20 strictly correlated electrons in a harmonic dot

In the continuous plane, 20 electrons have the angle-averaged density ρ of oscillator orbitals of unit length. By radial nodes and angular momentum, the occupations are 1 in (0, 0), 2 in (0, 1), 2 in (0, 2), 1 in (1, 0), 2 in (0, 3), 2 in (1, 1), 2 in (0, 4), 2 in (1, 2), 1 in (2, 0), 2 in (0, 5), 2 in (1, 3) and 1 in (2, 1). Pairs at distance d repel with w = 1/√(d² + 1). V is the least mean repulsion of any plan, a joint distribution of the 20 positions with density ρ.

Bounds on V are rounded outwards (lower ones down, upper ones up), and percentages come from the printed numbers.

A first bound uses only ∫r²ρ = 1·1 + 2·2 + 2·3 + 1·3 + 2·4 + 2·4 + 2·5 + 2·5 + 1·5 + 2·6 + 2·6 + 1·6 = 85. As Σ_{i<j} d² = 20Σ|r_i|² − |Σr_i|², the mean d² of the 190 pairs is at most (2/19)·85 ≈ 8.95, and since w is falling and convex in d², V is at least 190 times w at that d²: V ≥ 60.2.

Upper bounds. The mean number N(r) within r is 1, 2, … at r = 0.580, 0.826, 1.01, 1.17, 1.31, 1.44, 1.57, 1.69, 1.82, 1.94, 2.05, 2.16, 2.28, 2.39, 2.50, 2.62, 2.75, 2.91, 3.14. Cut ρ into 2000 thin annuli of equal weight, deal them into 100 equally likely configurations, optimize each one's angles and rotate it at random. Placing electrons at N(r) = t, 1 + t, 2 + t, … for 0 < t < 1 gives V ≤ 74.1292, the zigzag t, 2 − t, 2 + t, 4 − t, 4 + t, … gives 74.1033, and annealing the deal gives 74.0860 (11 s).

Lower bounds. Suppose w ≥ g = u(r) + u(r′) + Σ_{l≤L} K_l(r, r′) cos lθ at all radii and mutual angles θ, where each kernel K_l is positive semidefinite. Summed over all pairs and self-pairs, its term is a sum of squared multipole moments, which average at least those of ρ (zero for l > 0). So V ≥ 19∫ρu + ½∬ρρK₀ − ½Σ∫ρK_l(r, r). A semidefinite program finds g in 20 radial splines, and interval arithmetic checks it everywhere, lowering it slightly where needed. Gaps to the best plan are relative to its repulsion:
L | unknowns | V ≥ | gap | time | g at r = r′ = 1.9
0 | 210 | 52.1223 | 30% | 4 s | 0.254
1 | 420 | 65.9616 | 11% | 6 s | 0.348 + 0.136 cos θ
2 | 630 | 70.8025 | 4.4% | 8 s | 0.394 + 0.201 cos θ + 0.061 cos 2θ
3 | 840 | 72.7194 | 1.8% | 12 s | 0.418 + 0.233 cos θ + 0.086 cos 2θ + 0.029 cos 3θ
4 | 1050 | 73.5201 | 0.76% | 14 s | 0.432 + 0.251 cos θ + 0.101 cos 2θ + 0.041 cos 3θ + 0.014 cos 4θ
6 | 1470 | 73.9976 | 0.12% | 16 s | 0.443 + 0.268 cos θ + 0.115 cos 2θ + 0.053 cos 3θ + 0.024 cos 4θ + 0.010 cos 5θ + 0.003 cos 6θ
8 | 1890 | 74.0663 | 0.027% | 19 s | 0.447 + 0.274 cos θ + 0.120 cos 2θ + 0.057 cos 3θ + 0.027 cos 4θ + 0.013 cos 5θ + 0.006 cos 6θ + 0.002 cos 7θ + 0.001 cos 8θ
12 | 2730 | 74.0696 | 0.022% | 44 s | 0.447 + 0.275 cos θ + 0.121 cos 2θ + 0.058 cos 3θ + 0.028 cos 4θ + 0.013 cos 5θ + 0.006 cos 6θ + 0.003 cos 7θ + 0.001 cos 8θ
Terms of g under 0.0005 in size are left out.

So 74.0696 ≤ V ≤ 74.0860. What follows is uncertified.

The bound's derivative approximates the Kantorovich potential v = δV/δρ; a trap −v would balance the repulsion. The last three columns are averages over the best plan, for an electron at r and for the count within r:
r | N(r) | ρ | v − v(3.6) | outward force | distance to nearest neighbour | count's variance
0.26 | 0.20 | 0.95 | 4.29 | 0.23 | 1.0 | 0.2
0.45 | 0.60 | 0.94 | 4.23 | 0.42 | 1.0 | 0.2
0.96 | 2.69 | 0.92 | 3.90 | 0.86 | 1.1 | 0.3
1.3 | 4.90 | 0.90 | 3.55 | 1.2 | 1.1 | 0.3
1.6 | 7.24 | 0.80 | 3.17 | 1.4 | 1.0 | 0.5
1.8 | 8.87 | 0.73 | 2.88 | 1.5 | 1.1 | 0.6
2.1 | 11.42 | 0.67 | 2.40 | 1.7 | 1.1 | 0.2
2.3 | 13.22 | 0.63 | 2.05 | 1.7 | 1.2 | 0.2
2.5 | 15.00 | 0.55 | 1.70 | 1.8 | 1.2 | 0.6
2.8 | 17.31 | 0.37 | 1.19 | 1.7 | 1.4 | 0.3
3.3 | 19.42 | 0.10 | 0.407 | 1.4 | 1.6 | 0.3
3.6 | 19.83 | 0.033 | 0 | 1.3 | 1.8 | 0.1

How closely the rounded series for g follow w at r = r′ = 1.9 (rounded and not yet lowered, they can slightly exceed it):
θ | w | L = 1 | L = 2 | L = 4 | L = 12
15° | 0.896 | 0.479 | 0.641 | 0.798 | 0.875
30° | 0.713 | 0.466 | 0.599 | 0.693 | 0.711
45° | 0.567 | 0.444 | 0.536 | 0.566 | 0.566
60° | 0.466 | 0.416 | 0.464 | 0.459 | 0.466
75° | 0.397 | 0.383 | 0.393 | 0.388 | 0.396
90° | 0.349 | 0.348 | 0.333 | 0.345 | 0.349
105° | 0.315 | 0.313 | 0.289 | 0.316 | 0.316
120° | 0.291 | 0.280 | 0.263 | 0.290 | 0.291
150° | 0.263 | 0.230 | 0.250 | 0.258 | 0.263
180° | 0.254 | 0.212 | 0.254 | 0.255 | 0.254

Each program's dual is a relaxed pair distribution. In any plan 20 + 2⟨Σ_{i<j} cos lθ⟩ is a mean square, but these distributions need to keep it nonnegative only for l ≤ L:
l | L = 1 | L = 2 | L = 4 | L = 12 | plan
1 | 0.2 | 0.2 | 0.1 | 0.1 | 0.1
2 | −353 | 1.0 | 0.9 | 0.6 | 0.3
3 | 77 | −343 | 0.5 | 3 | 4
4 | 378 | 89 | 4 | 1.9 | 1.1
5 | −71 | 58 | −289 | 1.1 | 0.7
6 | −314 | 346 | 110 | 21 | 28